Which solvable potential comes closest to the Pöschl–Teller well in five dimensions?

In the continuum in five dimensions, H = −∇² + V(r) (ħ = 1, mass ½), with V(r) = −110 sech²(r). With n radial nodes, bound the levels (n = 0, ℓ = 1), (n = 0, ℓ = 2) and (n = 1, ℓ = 1) by pointwise comparison with solvable potentials. Errors, in brackets, are relative to the binding energy.

Bounds are rounded outwards (lower ones down, upper ones up). Errors and the gap come from the printed numbers.

Let U be V plus the centrifugal term. If U − W ≥ c everywhere, min–max puts each level above c plus W's level, and U − W ≤ c puts it below. Each c is proved in interval arithmetic, for rounded parameters. Only some of the forms tried are listed. On each side the last is the best, leaving aside any that barely improves on a simpler one. Errors are measured from the middle of the node count's interval.

For n = 0, ℓ = 1, U = −110 sech²(r) + 6/r², and a validated node count gives −47.17194 < E < −47.17193.
- The Coulomb form, W = s(s − 1)/r² − b/r, has the level −b²/(2n + 2s)². With s = 3 and b = 30.1: W = 6/r² − 30.1/r and U − W ≥ −28.11, tightest at r ≈ 0.60. Adding −(30.1/6)² ≈ −25.17 gives E ≥ −53.3 (13%).
- The Pöschl–Teller form, W = α²s(s − 1)/sinh²(αr) − α²b(b + 1) sech²(αr), has the level −α²(b − s − 2n)² if b > s + 2n. With α = 1, s = 2.97 and b = 9.85: W = 5.8509/sinh²(r) − 106.8725 sech²(r) and U − W ≥ −0.015, tightest at r ≈ 0.53 and ∞. Adding −(1·6.88)² ≈ −47.334 gives E ≥ −47.35 (0.38%).
- From below, the search found no gain from moving s away from 3 in the Coulomb form.
- The oscillator form, W = s(s − 1)/r² + b²r², has the level b(4n + 2s + 1). With s = 3 and b = 8.01: W = 6/r² + 64.1601r² and U − W ≤ −101.15, tightest at r ≈ 0.66. Adding 8.01·7 ≈ 56.07 gives E ≤ −45.0 (4.6%).
- Pöschl–Teller, with α = 1, s = 3 and b = 9.97: W = 6/sinh²(r) − 109.3709 sech²(r) and U − W ≤ 1.41895, tightest at r ≈ 0.70. Adding −(1·6.97)² ≈ −48.58090 gives E ≤ −47.1619 (0.021%).
- From above, the search found no gain from moving s away from 3 in the oscillator form.
The gap is 0.40%. This is how far the two best curves lie from U:
r | 0.31 | 0.46 | 0.65 | 0.86 | 1.1
probability inside r | 2% | 15% | 51% | 85% | 98%
Pöschl–Teller, below | 0.635 | 0.041 | 0.058 | 0.298 | 0.571
Pöschl–Teller, above | 0.029 | 0.014 | 0.001 | 0.007 | 0.050

For n = 0, ℓ = 2, U = −110 sech²(r) + 12/r², and a validated node count gives −32.4769 < E < −32.4768.
- Coulomb, with s = 4 and b = 44.3: W = 12/r² − 44.3/r and U − W ≥ −6.62, tightest at r ≈ 0.73. Adding −(44.3/8)² ≈ −30.66 gives E ≥ −37.3 (15%).
- Pöschl–Teller, with α = 1, s = 3.89 and b = 9.62: W = 11.2421/sinh²(r) − 102.1644 sech²(r) and U − W ≥ −0.033, tightest at r ≈ 0.66 and ∞. Adding −(1·5.73)² ≈ −32.833 gives E ≥ −32.87 (1.2%).
- The Morse form, W = α²b²(e^(−2α(r − s)) − 2e^(−α(r − s))), has the level −α²(b − n − ½)² if b > n + ½, on the whole line, which only lowers it. With α = 2.2, s = 0.659 and b = 2.94: W = 41.835024[e^(−4.4(r − 0.659)) − 2e^(−2.2(r − 0.659))] and U − W ≥ −4.038, tightest at r ≈ 0.52 and 0.97. Adding −(2.2·2.44)² ≈ −28.815 gives E ≥ −32.86 (1.2%).
- Kratzer, with s = 7.01 and b = 129: W = 42.1301/r² − 129/r and U − W ≤ 53.107, tightest at r ≈ 0.63 and 1.3. Adding −(129/14.02)² ≈ −84.661 gives E ≤ −31.55 (2.9%).
- Pöschl–Teller, with α = 1, s = 4 and b = 9.93: W = 12/sinh²(r) − 108.5349 sech²(r) and U − W ≤ 2.7172, tightest at r ≈ 0.83. Adding −(1·5.93)² ≈ −35.1649 gives E ≤ −32.447 (0.092%).

For n = 1, ℓ = 1, U = −110 sech²(r) + 6/r², and a validated node count gives −23.3383 < E < −23.3382.
- Coulomb, with s = 3 and b = 43.8: W = 6/r² − 43.8/r and U − W ≥ −7.31, tightest at r ≈ 0.72. Adding −(43.8/8)² ≈ −29.98 gives E ≥ −37.3 (60%).
- Morse, with α = 2.2, s = 0.539 and b = 3.51: W = 59.629284[e^(−4.4(r − 0.539)) − 2e^(−2.2(r − 0.539))] and U − W ≥ −4.9, tightest at r ≈ 0.37 and 1.1. Adding −(2.2·2.01)² ≈ −19.55 gives E ≥ −24.5 (5.0%).
- Pöschl–Teller, with α = 1, s = 2.97 and b = 9.85: W = 5.8509/sinh²(r) − 106.8725 sech²(r) and U − W ≥ −0.015, tightest at r ≈ 0.53 and ∞. Adding −(1·4.88)² ≈ −23.814 gives E ≥ −23.83 (2.1%).
- Kratzer, with s = 5.94 and b = 112: W = 29.3436/r² − 112/r and U − W ≤ 44.42, tightest at r ≈ 0.52 and 1.5. Adding −(112/13.88)² ≈ −65.11 gives E ≤ −20.6 (12%).
- Pöschl–Teller, with α = 1, s = 3 and b = 9.96: W = 6/sinh²(r) − 109.1616 sech²(r) and U − W ≤ 1.3055, tightest at r ≈ 0.93. Adding −(1·4.96)² ≈ −24.6016 gives E ≤ −23.296 (0.18%).

By these comparisons, the step from (n = 0, ℓ = 2) up to (n = 1, ℓ = 1) is between 8.61 and 9.57, which proves their order.